Which occupied and virtual blocks of T1 and T2 matter: 10 electrons in 8 orbitals of methyl isocyanate with its C1–N bond stretched to 1.90 Å

Methyl isocyanate (C₂H₃NO, SMILES CN=C=O, with its heavy atoms numbered from the left), with its C1–N bond stretched from 1.41 to 1.90 Å. Bond lengths in Å: N–C3 1.19; C3–O 1.16; C1–H5, C1–H6 1.09. We keep 10 electrons in 8 localized RHF/6-31G orbitals, and freeze the other 20. Filled in the mean field: 1 = σ(C1–N–C3), 2 = σ(C1–H5), 3 = σ(C1–H6), 4 = π(C3–O), 5 = sp(N). Empty: 6 = σ*(C1–H5), 7 = σ*(C1–H6), 8 = σ*(C1–N).

H = Σ h_pq E_pq + ½ Σ (pq|rs)(E_pq E_rs − δ_qr E_ps), where E_pq = a_p†a_q + b_p†b_q, and a and b annihilate up and down electrons. Our bounds are for this finite model, defined by these rounded integrals, with h_pq = h_qp, (pq|rs) = (qp|rs) = (rs|pq) and all others zero. Repulsion integrals under 15 were replaced by their mean field. All energies are in millihartree.
h11 = −3686, h22 = −3583, h33 = −3583, h44 = −2668, h55 = −3636, h66 = −2664, h77 = −2664, h88 = −3472, h12 = −68, h13 = −68, h15 = −266, h16 = −47, h17 = −47, h18 = 46, h23 = −161, h24 = 3, h25 = −19, h26 = −339, h27 = −58, h28 = −87, h34 = −3, h35 = −19, h36 = −58, h37 = −339, h38 = −87, h58 = 52, h67 = −17, h68 = −21, h78 = −21
(11|11) = 539, (11|22) = 295, (11|33) = 295, (11|44) = 234, (11|55) = 493, (11|66) = 286, (11|77) = 286, (11|88) = 465, (22|22) = 695, (22|33) = 416, (22|44) = 129, (22|55) = 236, (22|66) = 637, (22|77) = 411, (22|88) = 445, (33|33) = 695, (33|44) = 129, (33|55) = 236, (33|66) = 411, (33|77) = 637, (33|88) = 445, (44|44) = 674, (44|55) = 235, (44|66) = 127, (44|77) = 127, (44|88) = 171, (55|55) = 663, (55|66) = 233, (55|77) = 233, (55|88) = 416, (66|66) = 635, (66|77) = 404, (66|88) = 433, (77|77) = 635, (77|88) = 433, (88|88) = 585
(15|15) = 62, (18|18) = 113, (23|23) = 18, (26|26) = 159, (27|27) = 20, (28|28) = 31, (36|36) = 20, (37|37) = 159, (38|38) = 31, (58|58) = 44, (67|67) = 18, (68|68) = 25, (78|78) = 25
(11|12) = 16, (11|13) = 16, (11|15) = 34, (11|18) = −86, (11|26) = 48, (11|28) = 25, (11|37) = 48, (11|38) = 25, (11|58) = −45, (11|68) = 17, (11|78) = 17, (22|15) = 49, (22|16) = 24, (22|18) = 89, (22|23) = 20, (22|36) = 29, (22|37) = 96, (22|58) = 32, (22|78) = −25, (33|15) = 49, (33|17) = 24, (33|18) = 89, (33|23) = 20, (33|26) = 96, (33|27) = 29, (33|58) = 32, (33|68) = −25, (44|15) = −33, (44|18) = −37, (55|18) = −106, (55|26) = 34, (55|28) = 18, (55|37) = 34, (55|38) = 18, (55|58) = −89, (66|15) = 47, (66|16) = 21, (66|18) = 86, (66|26) = −23, (66|36) = 22, (66|37) = 95, (66|58) = 31, (66|78) = −19, (77|15) = 47, (77|17) = 21, (77|18) = 86, (77|26) = 95, (77|27) = 22, (77|37) = −23, (77|58) = 31, (77|68) = −19, (88|12) = 15, (88|13) = 15, (88|15) = 76, (88|18) = 36, (88|26) = 107, (88|28) = 19, (88|37) = 107, (88|38) = 19, (88|67) = −16
(12|28) = 15, (13|38) = 15, (15|26) = 15, (15|37) = 15, (18|26) = 32, (18|37) = 32, (18|58) = 52, (23|27) = 16, (23|36) = 16, (26|37) = 41, (27|67) = 17, (28|68) = 24, (36|67) = 17, (38|78) = 24

We want the energy E of the lowest singlet to within 1, using only some blocks of the three-index conditions. A block takes each factor from one class of the mean field's orbitals: occupied (o), {1,2,3,4,5}; virtual (v), {6,7,8}. The variational 2-RDM (two-electron reduced density matrix) lower bound, or bootstrap, is a semidefinite program. Its unknowns are the one- and two-body moments (expectation values), and it minimizes ⟨H⟩ under conditions that the true state meets. The moments that it finds, the minimizer, need not be those of any state. They can be taken real, and averaged over spin rotations. We start with the sum rules ⟨N⟩ = 10, ⟨E_pq N⟩ = 10⟨E_pq⟩ and ⟨S²⟩ = 0, and with ⟨O†O⟩ ≥ 0 for every O that removes two electrons (the P condition), adds two (Q) or moves one (G). At each step we try further conditions, shortlist them, and from that list keep the cheapest that meets the target, or else the cheapest that gains at least three quarters as much as the best. A new block can be a matrix of its own, or share one with other blocks, which adds the entries between them. If it joins the last matrix that we kept, we count only the rise in cost.

For orbital 1, say, α1 = a1†a1, β1 = b1†b1, α1′ = 1 − α1, n1 = E11, m1 = 2 − n1, and d1 projects on double occupation. A configuration lists the number of electrons in each orbital. The upper bound comes from a truncated configuration-interaction (CI) trial state, here multireference CISD (up to two electrons moved from 22222000 or 02222002), at −20468.99. Its main configurations, with their weights rounded down, are 22222000 96.1%, 02222002 1.1%, 20222200 0.77%, 22022020 0.77%, 12221002 0.35%, 12222001 0.18%. We build several such states with the help of full CI, which is affordable here, and pick one with a small error. Full CI also guides the search, by showing how much is left to gain. Numbers are computed in floating point unless they are called proved. Proved bounds are rounded outwards. Unproved energies and gains can be off by 1 in their last digit, as we round them so that they add up. Working uses the printed numbers, an expectation value given without working uses the unrounded moments, and a 0 may be a small number rounded.

Step 1. P, Q and G give −20472.40, which leaves a gap of 3.41. We show a few of the moments, rounded, in units of 10⁻⁴. We mostly pick ones that differ a lot from the trial state's, or that a test below depends on.
moment | meaning | trial state | minimizer
m3n7 | holes in σ(C1–H6) times electrons in σ*(C1–H6) | 339 | 399
n6n7 | electrons in σ*(C1–H5) times electrons in σ*(C1–H6) | 10 | 75
n6n8 | electrons in σ*(C1–H5) times electrons in σ*(C1–N) | 17 | 147
n7n8 | electrons in σ*(C1–H6) times electrons in σ*(C1–N) | 17 | 147
E32² | a pair from σ(C1–H5) to σ(C1–H6) | 34 | 95
E62² | a pair from σ(C1–H5) to σ*(C1–H5) | −1750 | −1845
E76² | a pair from σ*(C1–H5) to σ*(C1–H6) | 29 | 73
Against the trial state, the minimizer changes the terms of H that move no electrons by +6.1. Among the others, it saves most on moving a pair from σ(C1–H5) to σ*(C1–H5) (−1.5), then a pair from σ(C1–H6) to σ*(C1–H6) (−1.5), then a pair from σ(C1–H5) to σ*(C1–N) (−1.0).
With K = n6 + n7 + n8 electrons excited, ⟨K(K − 1)⟩/⟨K⟩ would be 1 for double excitations alone. It is 1.00 in the trial state and 1.78 in the minimizer, whose excitations come in larger bunches.

To find the numbered tests, we scan thousands of simple three-index inequalities at the minimizer, and pick a few that it breaks, favouring short ones with a large estimated gain.

Erdahl's T2 condition is ⟨O†O + OO†⟩ ≥ 0 for any sum O of products of a creator followed by two annihilators. The three-body terms cancel.
(1) This tests the amplitude for moving a pair from σ*(C1–H5) to σ*(C1–H6) with the T2 operators u = b6†a3a7, v = b3†a2a3 and w = b7†a3a6, writing (u,v) for ⟨u†v + vu†⟩.
(u,u) = ⟨α3β6′α7 + α3′β6α7′⟩ = ⟨α7 + α3′β6 − α3′α7 − β6α7⟩ = 105 + 16 − 104 − 17 = 0
(v,v) = ⟨α2α3β3′ + α2′α3′β3⟩ = ⟨β3′ + α2′α3′ − α2′β3′ − α3′β3′⟩ = 109 + 15 − 14 − 102 = 8
(w,w) = ⟨α3α6β7′ + α3′α6′β7⟩ = ⟨α6 − α3′α6 + α3′β7 − α6β7⟩ = 105 − 18 + 96 − 17 = 166
(u,v) = ⟨a7†b3†b6a2⟩ = −3
(u,w) = ⟨−a7†b7†b6a6⟩ = −37
(v,w) = ⟨a2†b7†b3a6⟩ = 43
For O = 3u − 2v + w, (O,O) = 9(0) + 4(8) + 166 − 12(−3) + 6(−37) − 4(43) = −160, which is impossible. The trial state gives 39.

T1 is like T2, but for products of three annihilators.
(2) This tests the amplitude for moving a pair from σ(C1–H5) to σ(C1–H6) with the T1 operators u = a3b3a7, v = a2b2a7 and w = a1b1a7.
(u,u) = ⟨α3β3α7 + α3′β3′α7′⟩ = ⟨α7 + α3′β3′ − α3′α7 − β3′α7⟩ = 105 + 102 − 104 − 96 = 7
(v,v) = ⟨α2β2α7 + α2′β2′α7′⟩ = ⟨α7 + α2′β2′ − α2′α7 − β2′α7⟩ = 105 + 102 − 18 − 16 = 173
(w,w) = ⟨α1β1α7 + α1′β1′α7′⟩ = ⟨α7 + α1′β1′ − α1′α7 − β1′α7⟩ = 105 + 128 − 36 − 29 = 168
(u,v) = ⟨a3†b3†b2a2⟩ = 48
(u,w) = ⟨a3†b3†b1a1⟩ = 30
(v,w) = ⟨a2†b2†b1a1⟩ = 30
For O = 10u − 2v − w, (O,O) = 100(7) + 4(173) + 168 − 40(48) − 20(30) + 4(30) = −840, which is impossible. The trial state gives 386.

A condition's cost is its number of Lagrange multipliers: one for an equation or inequality, and r(r + 1)/2 for each spin block with r rows, which makes 6304 for P, Q and G. Its least eigenvalue is that of its matrix at the current minimizer, in the moments' units, with a row for each distinct product of operators. Its gain is the rise in the bound when we add it and solve again.
condition | cost | least eigenvalue | gain
T1 on ooo | 875 | 9668 | 0.00
T1 on oov | 3315 | −24 | 0.70
T1 on ovv | 1155 | −21 | 0.65
T1 on vvv | 37 | 9641 | 0.00
T2 on o†oo | 9150 | −3.0 | 0.01
T2 on o†ov | 14175 | −21 | 0.62
T2 on o†vv | 1155 | 9652 | 0.00
T2 on v†oo | 3315 | 9659 | 0.00
T2 on v†ov | 5130 | −26 | 0.41
T2 on v†vv | 423 | −19 | 0.06
We keep T1 on ovv, and the gap falls to 2.76.

Step 2.
moment | meaning | trial state | minimizer
d8 | σ*(C1–N) doubly occupied | 171 | 194
m2n8 | holes in σ(C1–H5) times electrons in σ*(C1–N) | 32 | 136
m3n7 | holes in σ(C1–H6) times electrons in σ*(C1–H6) | 339 | 387
m3n8 | holes in σ(C1–H6) times electrons in σ*(C1–N) | 32 | 136
E62² | a pair from σ(C1–H5) to σ*(C1–H5) | −1750 | −1827
⟨K(K − 1)⟩/⟨K⟩ is 1.58, against 1.00 in the trial state.

(3) This tests the amplitude for moving a pair from σ(C1–H6) to σ*(C1–N) with the T1 operators u = a3b3a7, v = a1b1a7 and w = a7a8b8.
(u,u) = ⟨α3β3α7 + α3′β3′α7′⟩ = ⟨α7 + α3′β3′ − α3′α7 − β3′α7⟩ = 103 + 97 − 102 − 92 = 6
(v,v) = ⟨α1β1α7 + α1′β1′α7′⟩ = ⟨α7 + α1′β1′ − α1′α7 − β1′α7⟩ = 103 + 130 − 25 − 23 = 185
(w,w) = ⟨α7α8β8 + α7′α8′β8′⟩ = ⟨1 − α7 − α8 − β8 + α7α8 + α7β8 + α8β8⟩ = 10000 − 103 − 214 − 214 + 28 + 29 + 194 = 9720
(u,v) = ⟨a3†b3†b1a1⟩ = 26
(u,w) = ⟨a8†b8†b3a3⟩ = −319
(v,w) = ⟨a8†b8†b1a1⟩ = −1104
For O = 20u + 3v + w, (O,O) = 400(6) + 9(185) + 9720 + 120(26) + 40(−319) + 6(−1104) = −2479, which is impossible. The trial state gives 2184.

(4) This tests the amplitude for moving an electron from σ(C1–N–C3) to σ*(C1–N) with the T2 operators u = b8†a1a8, v = b2†a2a8 and w = b3†a3a8.
(u,u) = ⟨α1α8β8′ + α1′α8′β8⟩ = ⟨α8 − α1′α8 + α1′β8 − α8β8⟩ = 214 − 173 + 155 − 194 = 2
(v,v) = ⟨α2β2′α8 + α2′β2α8′⟩ = ⟨α2′ − α2′β2′ − α2′α8 + β2′α8⟩ = 108 − 97 − 34 + 34 = 11
(w,w) = ⟨α3β3′α8 + α3′β3α8′⟩ = ⟨α3′ − α3′β3′ − α3′α8 + β3′α8⟩ = 108 − 97 − 34 + 34 = 11
(u,v) = ⟨−a2†b8†b2a1⟩ = 8
(u,w) = ⟨−a3†b8†b3a1⟩ = 8
(v,w) = ⟨−a2†b3†b2a3⟩ = 1
For O = 2u − v − w, (O,O) = 4(2) + 11 + 11 − 4(8) − 4(8) + 2(1) = −32, which is impossible. The trial state gives 25.9.

From here on we list a block on its own only if its least eigenvalue is negative, and among the six lowest for single blocks. We try only a few shared matrices: up to five that add a block to the last matrix that we kept and, from step 3, up to two that pair new blocks of the other type, T1 or T2. Where there are more to choose from, we compare their least eigenvalues, and favour low ones. We solve with 12 conditions, and list 6.
condition | cost | least eigenvalue | gain
T1 on oov | 3315 | −10 | 0.22
T2 on o†ov | 14175 | −8.5 | 0.16
T2 on v†ov | 5130 | −6.6 | 0.09
T1 on ovv and ooo in one matrix | 2825 | −15 | 0.82
T1 on ovv and oov in one matrix | 7140 | −23 | 0.91
T1 on ovv and vvv in one matrix | 412 | −5.3 | 0.09
We keep T1 on ovv and ooo in one matrix, and the gap falls to 1.94.

Step 3. The unit is now 10⁻⁵.
moment | meaning | trial state | minimizer
d7 | σ*(C1–H6) doubly occupied | 804 | 910
m2m3 | holes in σ(C1–H5) times holes in σ(C1–H6) | 121 | 668
m2n6 | holes in σ(C1–H5) times electrons in σ*(C1–H5) | 3388 | 3785
n6n7 | electrons in σ*(C1–H5) times electrons in σ*(C1–H6) | 97 | 583
E62² | a pair from σ(C1–H5) to σ*(C1–H5) | −17502 | −18226
⟨K(K − 1)⟩/⟨K⟩ is 1.36, against 1.00 in the trial state.

(5) This tests the amplitude for moving an electron from σ(C1–H5) to σ*(C1–H6) with the T2 operators u = b7†a3a7, v = b2†a3a7 and w = b3†a2a7.
(u,u) = ⟨α3α7β7′ + α3′α7′β7⟩ = ⟨α7 − α3′α7 + α3′β7 − α7β7⟩ = 1015 − 998 + 894 − 910 = 1
(v,v) = ⟨β2′α3α7 + β2α3′α7′⟩ = ⟨α3′ − β2′α3′ + β2′α7 − α3′α7⟩ = 1068 − 175 + 163 − 998 = 58
(w,w) = ⟨α2β3′α7 + α2′β3α7′⟩ = ⟨α2′ − α2′β3′ − α2′α7 + β3′α7⟩ = 1068 − 175 − 160 + 894 = 1627
(u,v) = ⟨b7†b2α3′ − b7†b2α7⟩ = 33 − (−24) = 57
(u,w) = ⟨−a2†b7†b3a3⟩ = −6
(v,w) = ⟨−a3†b3†b2a2⟩ = −283
For O = 7u − 6v − w, (O,O) = 49(1) + 36(58) + 1627 − 84(57) − 14(−6) + 12(−283) = −4336, which is impossible. The trial state gives 1740.

(6) This tests the amplitude for moving a pair from σ(C1–H5) to σ(C1–H6) with the T1 operators u = a2b2a6, v = a3b3a6 and w = a1b1a6.
(u,u) = ⟨α2β2α6 + α2′β2′α6′⟩ = ⟨α6 + α2′β2′ − α2′α6 − β2′α6⟩ = 1015 + 914 − 998 − 894 = 37
(v,v) = ⟨α3β3α6 + α3′β3′α6′⟩ = ⟨α6 + α3′β3′ − α3′α6 − β3′α6⟩ = 1015 + 914 − 160 − 163 = 1606
(w,w) = ⟨α1β1α6 + α1′β1′α6′⟩ = ⟨α6 + α1′β1′ − α1′α6 − β1′α6⟩ = 1015 + 1261 − 132 − 141 = 2003
(u,v) = ⟨a3†b3†b2a2⟩ = 283
(u,w) = ⟨a2†b2†b1a1⟩ = 230
(v,w) = ⟨a3†b3†b1a1⟩ = 230
For O = 13u − 2v − w, (O,O) = 169(37) + 4(1606) + 2003 − 52(283) − 26(230) + 4(230) = −5096, which is impossible. The trial state gives 4152.

We solve with 12 conditions, and list 7.
condition | cost | least eigenvalue | gain
T1 on oov | 3315 | −78 | 0.17
T2 on o†ov | 14175 | −56 | 0.07
T2 on v†ov | 5130 | −62 | 0.05
T1 on ovv, ooo and oov in one matrix | 10440 | −192 | 0.69
T1 on ovv, ooo and vvv in one matrix | 742 | −25 | 0.10
T2 on o†oo and o†ov in one matrix | 45825 | −140 | 0.19
T2 on o†ov and v†ov in one matrix | 36180 | −134 | 0.53
We keep T1 on ovv, ooo and oov in one matrix, and the gap falls to 1.25.

Step 4.
moment | meaning | trial state | minimizer
d6 | σ*(C1–H5) doubly occupied | 804 | 864
n8 | electrons in σ*(C1–N) | 3829 | 4037
m2m3 | holes in σ(C1–H5) times holes in σ(C1–H6) | 121 | 345
m2n6 | holes in σ(C1–H5) times electrons in σ*(C1–H5) | 3388 | 3632
E62² | a pair from σ(C1–H5) to σ*(C1–H5) | −17502 | −18165
Against the trial state, the minimizer changes the terms of H that move no electrons by +3.45. Among the others, it saves most on moving a pair from σ(C1–H5) to σ*(C1–H5) (−1.06), then a pair from σ(C1–H6) to σ*(C1–H6) (−1.06), then two electrons from σ(C1–H5) and σ(C1–H6) to σ*(C1–H5) and σ*(C1–H6) (−0.42).

(7) This tests the amplitude for moving a pair from σ(C1–H5) to σ(C1–H6) with the T2 operators u = b6†a2a6, v = b3†a2a6 and w = b2†a3a6.
(u,u) = ⟨α2α6β6′ + α2′α6′β6⟩ = ⟨α6 − α2′α6 + α2′β6 − α6β6⟩ = 983 − 966 + 850 − 864 = 3
(v,v) = ⟨α2β3′α6 + α2′β3α6′⟩ = ⟨α2′ − α2′β3′ − α2′α6 + β3′α6⟩ = 1025 − 99 − 966 + 74 = 34
(w,w) = ⟨β2′α3α6 + β2α3′α6′⟩ = ⟨α3′ − β2′α3′ + β2′α6 − α3′α6⟩ = 1025 − 99 + 850 − 70 = 1706
(u,v) = ⟨b6†b3α2′ − b6†b3α6⟩ = 11 − (−5) = 16
(u,w) = ⟨−a3†b6†b2a2⟩ = −13
(v,w) = ⟨−a3†b3†b2a2⟩ = −207
For O = 11u − 8v − w, (O,O) = 121(3) + 64(34) + 1706 − 176(16) − 22(−13) + 16(−207) = −1597, which is impossible. The trial state gives 2769.

We solve with 10 conditions, and list 5.
condition | cost | least eigenvalue | gain
T2 on o†ov | 14175 | −6.6 | 0.00
T2 on v†ov | 5130 | −2.6 | 0.00
T1 on ovv, ooo, oov and vvv in one matrix | 1372 | −20 | 0.09
T2 on o†ov and v†ov in one matrix | 36180 | −19 | 0.04
T2 on o†oo and v†ov in one matrix | 27780 | −13 | 0.02
The last addition has cut the gain of T2 on o†ov from 0.07 to 0.00. We keep T1 on ovv, ooo, oov and vvv in one matrix, and the gap falls to 1.16.

Step 5. The unit is now 10⁻⁴.
moment | meaning | trial state | minimizer
n6 | electrons in σ*(C1–H5) | 183 | 197
n8 | electrons in σ*(C1–N) | 383 | 400
m2m3 | holes in σ(C1–H5) times holes in σ(C1–H6) | 12 | 28
E62² | a pair from σ(C1–H5) to σ*(C1–H5) | −1750 | −1815
E73² | a pair from σ(C1–H6) to σ*(C1–H6) | −1750 | −1815

We solve with 8 conditions, and list 3.
condition | cost | least eigenvalue | gain
T2 on o†ov | 14175 | −0.01 | 0.00
T2 on o†oo and v†ov in one matrix | 27780 | −1.3 | 0.02
T2 on o†ov and v†ov in one matrix | 36180 | −1.2 | 0.04
We keep T2 on o†ov and v†ov in one matrix, and the gap falls to 1.12.

Step 6.
moment | meaning | trial state | minimizer
m2m3 | holes in σ(C1–H5) times holes in σ(C1–H6) | 12 | 33
m2n7 | holes in σ(C1–H5) times electrons in σ*(C1–H6) | 14 | 33
m3n6 | holes in σ(C1–H6) times electrons in σ*(C1–H5) | 14 | 33
E62² | a pair from σ(C1–H5) to σ*(C1–H5) | −1750 | −1815
E73² | a pair from σ(C1–H6) to σ*(C1–H6) | −1750 | −1815

We solve with 8 conditions, and list 4.
condition | cost | least eigenvalue | gain
T2 on o†ov, v†ov and o†oo in one matrix | 45150 | −1.3 | 0.03
T2 on o†ov, v†ov and o†vv in one matrix | 13755 | −1.3 | 0.01
T2 on o†ov, v†ov and v†oo in one matrix | 24915 | −2.0 | 0.03
T2 on o†ov, v†ov and v†vv in one matrix | 7983 | −0.91 | 0.01
We keep T2 on o†ov, v†ov and v†oo in one matrix, and the gap falls to 1.09.

Step 7.
moment | meaning | trial state | minimizer
m2 | holes in σ(C1–H5) | 190 | 203
n8 | electrons in σ*(C1–N) | 383 | 400
m2m3 | holes in σ(C1–H5) times holes in σ(C1–H6) | 12 | 29
E62² | a pair from σ(C1–H5) to σ*(C1–H5) | −1750 | −1814
E73² | a pair from σ(C1–H6) to σ*(C1–H6) | −1750 | −1814
Against the trial state, the minimizer changes the terms of H that move no electrons by +3.09. Among the others, it saves most on moving a pair from σ(C1–H5) to σ*(C1–H5) (−1.02), then a pair from σ(C1–H6) to σ*(C1–H6) (−1.02), then two electrons from σ(C1–H5) and σ(C1–H6) to σ*(C1–H5) and σ*(C1–H6) (−0.40).

We solve with 6 conditions, and list 3.
condition | cost | least eigenvalue | gain
T2 on o†ov, v†ov, v†oo and o†oo in one matrix | 56025 | −1.6 | 0.08
T2 on o†ov, v†ov, v†oo and o†vv in one matrix | 17580 | −1.1 | 0.05
T2 on o†ov, v†ov, v†oo and v†vv in one matrix | 10278 | −1.4 | 0.07
We keep T2 on o†ov, v†ov, v†oo and v†vv in one matrix, and the gap falls to 1.02.

We stop here, at our limit of seven steps.

T2′ extends T2 by letting each of its two squares add its own single annihilators, on any of the same orbitals, to O.
These seven additions cost 87165, and fall short of the target. Leaving out each matrix in turn would lose 0.06 and 0.14. For comparison, P, Q and G would leave 1.16 with all of T1 at a cost of 15792, or 0.76 with all of T2′ at a cost of 164856.

For the conditions that we kept, the Lagrange multipliers write H as a constant plus terms with nonnegative expectation values (a sum-of-squares certificate, too long to print). Rounding them and the trial state, checking in exact arithmetic and rounding the result outwards proves −20470.02 ≤ E ≤ −20468.99.
Evaluating the certificate in the trial state shows where the remaining gap is, rounded so as to add up: 0.07 in Q, 0.46 in G, 0.07 in T1 on ovv, ooo, oov and vvv in one matrix and 0.42 in T2 on o†ov, v†ov, v†oo and v†vv in one matrix. The other condition has under 0.01. Full CI gives −20469.71, so 0.72 of the gap is the trial state's own error.